A one-dimensional cluster A₂BC with contact forces

The real line holds two bosons A of mass 1, one particle B of mass 9 and one particle C of mass 9. H = Σpᵢ²/2mᵢ + Σgᵢⱼδ(xᵢ − xⱼ) over six pairs (ħ = 1), where g(AA) = −1, g(AB) = 0, g(AC) = −1 and g(BC) = −1. Is A₂BC stable, and where is the bottom E of its spectrum?

Decimal bounds, including those on the margin of stability, are rounded outwards (lower ones down, upper ones up). Percentages come from the printed bounds.

A pair of reduced mass μ has the cusp exp(−κ|x|), with κ = −μg: κ(AA) = 1 × 1/2 = 1/2, κ(AB) = 0 × 9/10 = 0, κ(AC) = 1 × 9/10 = 9/10 and κ(BC) = 1 × 9/2 = 9/2. So A₂ is bound at −½ × 1/2 × 1 = −1/4, AC is bound at −½ × 9/10 × 1 = −9/20 and BC is bound at −½ × 9/2 × 1 = −9/4.

Hall–Post: the internal kinetic energy is the sum of the pairs' relative ones with weights (mᵢ + mⱼ)/20, and each weight divides that pair's energy. That gives E ≥ −(1/4)/(1/10) − 2 × (9/20)/(1/2) − (9/4)/(9/10) = −34/5 = −6.8000.

Barta: E is at least the least Hψ/ψ of any positive ψ. The product ψ of the six cusps cancels every δ, and decays in each gap at the rate a = Σκ of the pairs spanning it. With vᵢ = −∂ᵢ ln ψ/mᵢ, the six orderings up to reflection have
ordering | a | v | Hψ/ψ = −Σ½mv² | probability
AABC | 7/5, 9/5, 63/10 | −7/5, −2/5, −1/2, 7/10 | −49/50 − 2/25 − 9/8 − 441/200 = −439/100 | 5/23
AACB | 7/5, 9/5, 9/2 | −7/5, −2/5, −3/10, 1/2 | −49/50 − 2/25 − 81/200 − 9/8 = −259/100 | 7/23
ABAC | 7/5, 59/10, 63/10 | −7/5, −1/2, −2/5, 7/10 | −49/50 − 9/8 − 2/25 − 441/200 = −439/100 | 90/1357
ABCA | 7/5, 59/10, 7/5 | −7/5, −1/2, 1/2, 7/5 | −49/50 − 9/8 − 9/8 − 49/50 = −421/100 | 405/1357
ACAB | 7/5, 59/10, 9/2 | −7/5, −1/2, 7/5, 1/2 | −49/50 − 9/8 − 49/50 − 9/8 = −421/100 | 126/1357
BAAC | 9/2, 59/10, 63/10 | −1/2, −7/5, −2/5, 7/10 | −9/8 − 49/50 − 2/25 − 441/200 = −439/100 | 28/1357
The least value, in AABC, ABAC and BAAC, proves E ≥ −439/100 = −4.3900. The probabilities go as 1/Πa, and averaging gives E ≤ −347/92 ≤ −3.7717.

The v need not be a gradient. Squaring ∂ᵢ + mᵢvᵢ proves E ≥ −max Σ½mv² whenever the separation speeds of two neighbours, before and after their exchange, add up to at least −2g: 2 for AA, 0 for AB, 2 for AC and 2 for BC. The optimum rounds to this, with v reversed and negated in mirror images.
ordering | v | Σ½mv²
AABC | −1.49, −0.49, −0.42, 0.64 | 3.8671
AACB | −1.69, −0.69, −0.34, 0.6 | 3.8063
ABAC | −1.3, −0.45, −0.52, 0.66 | 3.85165
ABCA | −1.21, −0.51, 0.49, 1.31 | 3.841
ACAB | −1.49, −0.46, 1.19, 0.49 | 3.85075
BAAC | −0.47, −1.32, −0.32, 0.65 | 3.8177
In ABCA, for instance, AB has 0.7 − 0.7 = 0 with BACA, BC has 1 + 1 = 2 with ACBA and CA has 0.82 + 1.18 = 2 with ABAC. Hence E ≥ −3.8671.

For an upper bound, let the rate in a gap depend freely on the two groups that it separates: a = 1.4 for A–ABC, 4.8 for B–A₂C, 6.1 for C–A₂B, 2 for A₂–BC and 5.8 for AB–AC.
ordering | probability, rounded to sum to 1 | v | Σ½mv² | contacts Σga
AABC | 0.2147 | −1.4, −0.6, −41/90, 61/90 | 4.161 | −1.4 − 6.1 = −7.5
AACB | 0.2729 | −1.4, −0.6, −14/45, 8/15 | 2.876 | −1.4 − 2 − 4.8 = −8.2
ABAC | 0.0741 | −1.4, −22/45, −0.3, 61/90 | 4.168 | −6.1
ABCA | 0.3226 | −1.4, −22/45, 22/45, 1.4 | 4.111 | −5.8 − 1.4 = −7.2
ACAB | 0.0941 | −1.4, −22/45, 1, 8/15 | 3.836 | −1.4 − 5.8 = −7.2
BAAC | 0.0216 | −8/15, −1, −0.3, 61/90 | 3.892 | −5.8 − 6.1 = −11.9
The unrounded entries give E ≤ −3.7991, and sums of 3, 8 and 24 such functions, with identical particles told apart and then symmetrized, give −3.8072, −3.8153 and −3.8183 (1.1 s).

Against E ≤ −3.8183, relative gaps are 78% for Hall–Post, 15% for Barta and 0.57% for the unrounded v, whose bound is −3.8399 (20 ms). Uncertified, the optimum's multipliers (and the trial state) give probability 0.356 (0.341) to ABCA, 0.228 (0.252) to AACB and 0.216 (0.216) to AABC, the trial state's three likeliest orderings, while ⟨δ⟩ is 0.84 (0.82) for AA, 0.96 (0.97) for AB, 1.15 (1.14) for AC and 4.53 (4.52) for BC.

The same bound on the fragments gives thresholds of at least −2.7195 for A + ABC, −5/2 for A₂ + BC, at least −1.5439 for B + A₂C, −9/20 for AB + AC and at least −0.2501 for C + A₂B. So A₂BC is stable, by at least 1.0988, or about 29% of |E|.